A spin-3 Bose gas with collision energies 0, 6, 6, 7: bounds for all particle numbers

N bosons of spin f = 3 share one spatial mode, so each has 7 states. With n_F the number of pairs of total spin F = 0, 2, 4, 6,
H = 6 n₂ + 6 n₄ + 7 n₆.
Bound the ground-state energy E_N for every N, and the energy per pair e = lim 2E_N/N².

Bounds are rounded outwards (lower ones down, upper ones up).

The energy per pair is linear in the fractions x_F of pairs with each F, and any condensate bounds it from above. In one Zeeman state the x_F are squared Clebsch–Gordan coefficients, and the energies are about 7 for |3⟩, 6.545 for |2⟩, 6.455 for |1⟩ and 5.576 for |0⟩. The lowest has x = (1/7, 4/21, 18/77, 100/231). Among all superpositions of two Zeeman states, the following have the two lowest interior minima. The state √p |2⟩ + √(1 − p) |−2⟩ has (72/11) p² + (72/11) (1 − p)² + (96/11) p(1 − p), which is 60/11 ≤ 5.455 at p = 1/2. The state √p |1⟩ + √(1 − p) |−1⟩ has (71/11) p² + (71/11) (1 − p)² + (105/11) p(1 − p), which is 247/44 ≤ 5.614 at p = 1/2. A search over all 7 amplitudes finds nothing below the best of these, so e ≤ 5.455, with x ≈ (0.143, 0, 0.545, 0.312).

For k = 1, …, 6, the rank-k multipole's square, N + 2 Σ R_k(F) n_F with the 6j symbol R_k(F) = 7{3 3 F; 3 3 k}, isn't negative. So G_k = Σ R_k(F) x_F ≥ −1/(N − 1), which tends to 0. Minimizing over the x_F under such conditions bounds e from below. Start from e ≥ 0 at x₀ = 1, and each time impose the violated one that gains most.
1. G₃ = (−6 x₀ + x₂ + x₄ + x₆)/6 is −1 there. Imposing G₃ ≥ 0 gives e ≥ 5.142, at x₀ = 1/7 and x₂ = 6/7. In its place, G₅ (which was −1.0) would give 4.235 and G₁ (which was −1.0) would give 4.000.
2. G₁ = (−12 x₀ − 9 x₂ − 2 x₄ + 9 x₆)/12 is −11/14 there. Imposing G₁ ≥ 0 gives e ≥ 5.454, at x₀ = 1/7, x₄ = 6/11 and x₆ = 24/77. In its place, G₄ (which was −0.29) would give no gain.
All 6 now hold. As Σ x_F = 1,
6 x₂ + 6 x₄ + 7 x₆ = 60/11 + (48/11) G₃ + (12/11) G₁ + (7/11) x₂,
so for every N, (60/11) N(N − 1) − (60/11) N ≤ 2E_N ≤ (60/11) N(N − 1).

The two sides meet: e = 60/11, against a mean of 25/4 over all pair states. So the condensate √(1/2) |2⟩ + √(1/2) |−2⟩ is a global minimum, and any other also has G₁ = G₃ = x₂ = 0. Unrounded, the best condensate has G₁ = 0, G₂ = 0, G₃ = 0, G₄ ≈ 0.42, G₅ = 0, G₆ ≈ 0.17.

At finite N, the bounds on E_N are:
N | ≥ (same certificate) | ≥ (linear program at this N) | ≤ (diagonalization) | ≤ (condensate)
8 | 130.9 | 130.9 | 132.9 | 152.8
9 | 171.8 | 171.8 | 177.1 | 196.4
12 | 327.2 | 327.2 | 331.7 | 360.0
16 | 610.9 | 610.9 | 618.0 | 654.6
24 | 1440.0 | 1440.0 | 1452.5 | 1505.5